Casimir bounds for Fe₆Mn₄ as a 10-site fragment of the face-centred cubic lattice

Sites 1, 4, 5, 6, 7, 10 are Fe³⁺ (s = 5/2); sites 2, 3, 8, 9 are Mn³⁺ (s = 2). H = Σ J Sᵢ·Sⱼ over 19 bonds (model values, cm⁻¹):
J = 40 on 1–4, 1–6, 4–5, 5–10, 6–7, 7–10
J = 20 on 2–5, 3–6, 5–8, 6–9
J = 10 on 1–3, 1–5, 2–4, 4–6, 5–6, 5–7, 6–10, 7–9, 8–10
Bound E₀, the lowest of its 2.9×10⁷ energies, by splitting H into solvable pieces.

Bounds, including those in the coupled state's steps, are rounded outwards (lower ones down, upper ones up). Gaps, the slack and its shares come from the printed numbers.

If H is a sum of pieces, E₀ is at least the sum of their lowest eigenvalues. S(A) sums the spins on the sites A, so S(A)² = Σ s(s+1) + 2Σ Sᵢ·Sⱼ. Two such spins of sizes a and b, coupled to c (written a ⊗ b → c), have S(A)·S(B) = [c(c+1) − a(a+1) − b(b+1)]/2. Images are under the 4 symmetries generated by (1 4)(2 3)(5 6)(7 10)(8 9) and (1 7)(2 8)(3 9)(4 10).

Minimizing each bond, E₀ ≥ −4×10×2×(5/2 + 1) − 6×40×(5/2)×(5/2 + 1) − 5×10×(5/2)×(5/2 + 1) − 4×20×2×(5/2 + 1) = −3377.5. That would need S₅·S(1,2,4,6,7,8,10) = −5×8.75 − 2×7 = −57.75, below its minimum −43.75.

A star is a site with some of its neighbours. A linear program shares the couplings among stars:
  5 S₅·S(2,4,6,8,10) ≥ −5×(5/2)×(23/2 + 1) = −156.25; likewise S₆·S(1,3,5,7,9)
  15 S₅·S(2,4,8,10) ≥ −15×(5/2)×(9 + 1) = −375; likewise S₆·S(1,3,7,9)
  10 S₁·S(3,4,6) ≥ −10×(5/2)×(7 + 1) = −200; likewise S₄·S(1,2,5), S₇·S(6,9,10) and S₁₀·S(5,7,8)
  10 S₁·S(4,5,6) ≥ −10×(5/2)×(15/2 + 1) = −212.5; likewise S₄·S(1,5,6), S₇·S(5,6,10) and S₁₀·S(5,6,7)
Pairs in several pieces get their full J: 4×10 = 40 on 1–4; 15 + 2×10 + 5 = 40 on 1–6; 15 + 5 = 20 on 2–5; 2×5 = 10 on 5–6 (and pairs equivalent by symmetry). So E₀ ≥ −2×156.25 − 2×375 − 4×200 − 4×212.5 = −2712.5. No weights do better: ⟨Sᵢ·Sⱼ⟩ = −5 on 1–3, 2–4, 2–5, 3–6, 5–8, 6–9, 7–9, 8–10; −7.5 on 1–4, 1–6, 4–5, 5–10, 6–7, 7–10; −6.25 on 1–5, 4–6, 5–6, 5–7, 6–10 obeys all such inequalities at this energy. But it makes S(1,4,5,6)² = 35 + 2×(−3×7.5 − 3×6.25) = −47.5, below its minimum 0.

Adding triangles and tetrahedra:
  10 S₅·S(2,4,8,10) ≥ −10×(5/2)×(9 + 1) = −250; likewise S₆·S(1,3,7,9)
  2.5 S(1,4,5,6)² ≥ 0; likewise S(5,6,7,10)²
  10 S₁·S(4,6) ≥ −10×(5/2)×(5 + 1) = −150; likewise S₄·S(1,5), S₇·S(6,10) and S₁₀·S(5,7)
  5 S(1,3,6)² ≥ 0; likewise S(2,4,5)², S(5,8,10)² and S(6,7,9)²
  2.5 S(1,4,5)² ≥ 2.5×(1/2)×(3/2) = 1.875; likewise S(1,4,6)², S(5,7,10)² and S(6,7,10)²
  5 S₁·S₄ ≥ −5×(5/2)×(5/2 + 1) = −43.75; likewise S₇·S₁₀
Pairs in several pieces get their full J: 2×10 + 4×5 = 40 on 1–4; 2×5 = 10 on 1–5, 5–6; 3×10 + 2×5 = 40 on 1–6; 2×10 = 20 on 2–5 (and pairs equivalent by symmetry). Subtract the squares' s(s+1) terms, 90×8.75 + 20×6 = 907.5. So E₀ ≥ −2×250 − 4×150 + 4×1.875 − 2×43.75 − 907.5 = −2087.5. Bicliques such as S(5,6)·S(1,4,7,10) gain nothing.

S(A)², S(B)² and S(A)·S(B) commute, so mixed pieces are solvable too, bonded or not:
  5 S₅·S(2,4,6,8,10) + 0.55 S(2,4,6,8,10)² is least at 5/2 ⊗ 21/2 → 8: 5×(−28.75) + 0.55×120.75 = −77.3375 [2 images]
  −2.6 S(1,3)·S(5,7,9) + 1.65 S(1,3)² + 0.75 S(5,7,9)² is least at 9/2 ⊗ 7 → 23/2: −2.6×31.5 + 1.65×24.75 + 0.75×56 = 0.9375 [4 images]
  15 S₅·S(2,4,8,10) + 2.05 S(2,4,8,10)² is least at 5/2 ⊗ 9 → 13/2: 15×(−25) + 2.05×90 = −190.5 [2 images]
  20 S₁·S(4,6) + 5 S(4,6)² is least at 5/2 ⊗ 5 → 5/2: 20×(−15) + 5×30 = −150 [4 images]
Pairs in several pieces get their full J: 4.1 + 3.3 + 1.5 + 1.1 = 10 on 1–3; 2×20 = 40 on 1–4; 10 + 1.5 + 1.1 − 2.6 = 10 on 1–5; 20 + 15 + 5 = 40 on 1–6; 4.1 + 1.1 − 2×2.6 = 0 on 1–7, 1–9, 2–8; 15 + 5 = 20 on 2–5; 1.5 + 1.1 − 2.6 = 0 on 2–6; 2×5 = 10 on 5–6 (and pairs equivalent by symmetry). Subtract the squares' s(s+1) terms, 64.1×8.75 + 20×6 = 680.875. So E₀ ≥ −2×77.3375 + 4×0.9375 − 2×190.5 − 4×150 − 680.875 = −1812.8.

Any state's mean energy bounds E₀ from above. A collinear state with 2, 4, 6, 8, 10 down frustrates 1–3, 1–5, 2–4, 4–6, 5–7, 6–10, 7–9, 8–10 and gives −6×250 − 4×100 − 62.5 + 4×50 + 4×62.5 = −1512.5. In a coupled state Sᵢ acts as gᵢS(A) (projection theorem), with g = 1 at first. Joining A to B adds the energy K times the product S(A)·S(B), where K = Σ J gᵢgⱼ over the bonds between them:
  Align S(3,5,7) to 7: g = 2/7 for s = 2 and 5/14 for s = 5/2, inner bonds 10×6.25 = 62.5.
  Align S(4,6,8) to 7: g = 2/7 for s = 2 and 5/14 for s = 5/2, inner bonds 10×6.25 = 62.5.
  S₁ with S(4,6,8), 5/2 ⊗ 7 → 9/2: product (24.75 − 8.75 − 56)/2 = −20, K = 2×40×(5/14) = 200/7, energy −4000/7; g scales by (8.75 − 20)/24.75 = −5/11 and 16/11.
  S(3,5,7) with S₁₀, 7 ⊗ 5/2 → 9/2: product (24.75 − 56 − 8.75)/2 = −20, K = 2×40×(5/14) = 200/7, energy −4000/7; g scales by (56 − 20)/24.75 = 16/11 and −5/11.
  S(3,5,7,10) with S₉, 9/2 ⊗ 2 → 13/2: product (48.75 − 24.75 − 6)/2 = 9, K = 10×(40/77) = 400/77, energy 3600/77; g scales by (24.75 + 9)/48.75 = 9/13 and 4/13.
  S(1,4,6,8) with S₂, 9/2 ⊗ 2 → 13/2: product (48.75 − 24.75 − 6)/2 = 9, K = 10×(40/77) = 400/77, energy 3600/77; g scales by (24.75 + 9)/48.75 = 9/13 and 4/13.
  S(1,2,4,6,8) with S(3,5,7,9,10), 13/2 ⊗ 13/2 → 0: product (0 − 48.75 − 48.75)/2 = −48.75, K > 16.1317, energy < −786.42.
So E₀ ≤ 2×62.5 − 2×4000/7 + 2×3600/77 − 786.42 < −1710.7, with S = 0.

method | certified E₀ | relative gap to −1769.1
19 bonds | ≥ −3377.5 | 91%
+ 288 stars | ≥ −2712.5 | 53%
+ 14 triangles and tetrahedra | ≥ −2087.5 | 18%
+ 27 bicliques | ≥ −2087.5 | 18%
12 pieces as above | ≥ −1812.8 | 2.5%
best mixed pieces found (0.5 s) | ≥ −1812.6 | 2.5%
SDP, ⟨O†O⟩ ≥ 0 for O linear in the spins (15 moments, <0.1 s) | ≥ −2127.4 | 20%
SDP, O quadratic (300 moments, 0.3 s) | ≥ −1774.9 | 0.33%
collinear | ≤ −1512.5 | 15%
coupled | ≤ −1710.7 | 3.3%
matrix-product state (80 multiplets kept, S = 0, 1 s) | ≤ −1769.1 | 0

Uncertified ⟨Sᵢ·Sⱼ⟩, averaged over images, in the matrix-product state (coupled state in brackets): 4.21 (4.54) on 1–3, −7.69 (−7.14) on 1–4, 5.78 (5.88) on 1–5, −6.79 (−6.72) on 1–6, −5.13 (−5.22) on 2–5, −5.66 (−6.31) on 5–6. The last split's slack, −1769.1 + 1812.8 = 43.7, divides among its pieces by how far their means in that state (from unrounded correlations) exceed their minima:
piece | mean | minimum | share with images
20 S₁·S(4,6) + 5 S(4,6)² | −144.23 | −150 | 53%
−2.6 S(1,3)·S(5,7,9) + 1.65 S(1,3)² + 0.75 S(5,7,9)² | 3.73 | 0.9375 | 26%
5 S₅·S(2,4,6,8,10) + 0.55 S(2,4,6,8,10)² | −74.5 | −77.3375 | 13%
15 S₅·S(2,4,8,10) + 2.05 S(2,4,8,10)² | −188.6 | −190.5 | 9%
Rounding makes the shares total 101%.